A renormalized lower bound for a spin-½ chain with XYY, YYX, XZ, ZX and YY terms

Each site n ∈ ℤ has a spin ½, with Pauli matrices Xₙ, Yₙ, Zₙ, and

H = Σₙ [−XₙYₙ₊₁Yₙ₊₂ − YₙYₙ₊₁Xₙ₊₂ − 0.5 (XₙZₙ₊₁ + ZₙXₙ₊₁) + 0.5 YₙYₙ₊₁].

Bound the ground-state energy per site, e, by consistent marginals that a matrix-product tensor compresses.

Bounds are rounded outwards (lower ones down, upper ones up). Gaps come from the printed numbers.

Take the matrix-product state with A(↑) = [[30, −6], [6, −13]] and A(↓) = [[16, 18], [−18, 13]]. On the entries 11, 12, 22 of a symmetric M, its transfer map M → ΣAMAᵀ is [[1156, 216, 360], [−108, −542, 312], [360, −624, 338]], with leading eigenvalue 1291.79. Contracting with the left and right fixed points [[0.728, −0.003], [−0.003, 0.272]] and [[0.728, 0.003], [0.003, 0.272]] (shown rounded) gives ⟨XₙYₙ₊₁Yₙ₊₂⟩ = 0.4439, ⟨YₙYₙ₊₁Xₙ₊₂⟩ = 0.4439, ⟨XₙZₙ₊₁⟩ = 0.5378, ⟨ZₙXₙ₊₁⟩ = 0.5378 and ⟨YₙYₙ₊₁⟩ = 0.3473, so e ≤ −1.251. Bond dimension χ = 48 gives e ≤ −1.325. The best product state found has −1.168, which puts the correlation energy at about 0.157. Gaps to −1.325, in brackets below, are fractions of that.

Minimizing the energy over density matrices of a window whose left and right marginals agree gives e ≥ −2.206 on 3 sites (561%), −1.611 on 4 (182%), −1.449 on 5 (79%), −1.438 on 6 (72%) and −1.390 on 7 (41%), the last in 3 s.

Beyond six sites, keep only ω = (1⊗W⊗1)ρ(1⊗W⊗1)ᵀ, of side 4χ², where W sends the inner spins to the product of their matrices: ↑↑ → [[864, −102], [102, 133]], ↑↓ → [[588, 462], [330, −61]], ↓↑ → [[588, −330], [−462, −61]], ↓↓ → [[−68, 522], [−522, −155]], and so on. If R and L multiply in one more spin's matrix on the right and on the left, the next length's ω′ ⪰ 0 has tr_right ω′ = (1⊗R)ω(1⊗R)ᵀ and tr_left ω′ = (L⊗1)ω(L⊗1)ᵀ. The true state meets all these conditions whatever the tensor, so each entry below is a lower bound on e. A column ends when it stalls, closes the gap or grows costly.

sites | side of ρ | the tensor above | a χ = 3 tensor with energy −1.306 | a χ = 4 tensor with energy −1.317
8 | 256 | −1.384 (38%), 0.3 s | −1.370 (29%), 0.8 s | −1.366 (26%), 4 s
12 | 4096 | −1.379 (34%), 0.5 s | −1.360 (22%), 2 s | −1.352 (17%), 16 s
16 | 65536 | −1.379 (34%), 0.6 s | −1.359 (22%), 4 s | −1.349 (15%), 29 s
24 | 2²⁴ | not run | −1.359 (22%), 7 s | −1.348 (15%), 59 s

Compression leaves a gap of 0.023 at best in this table, 2.8 times smaller than the 0.065 of seven full sites. A random χ = 2 tensor gives −1.409 (54%) on 12 sites. Altogether −1.348 ≤ e ≤ −1.325. The lower bound comes from the table's entry for 24 sites and χ = 4, and the upper from the state with χ = 48, by separate certificates that are not printed.

uncertified mean | optimum on 24 sites, χ = 4 | a trial state of large χ
XₙYₙ₊₁Yₙ₊₂ | 0.4895 | 0.4781
YₙYₙ₊₁Xₙ₊₂ | 0.4895 | 0.4781
XₙZₙ₊₁ | 0.3401 | 0.4711
ZₙXₙ₊₁ | 0.3401 | 0.4711
YₙYₙ₊₁ | −0.0566 | 0.2029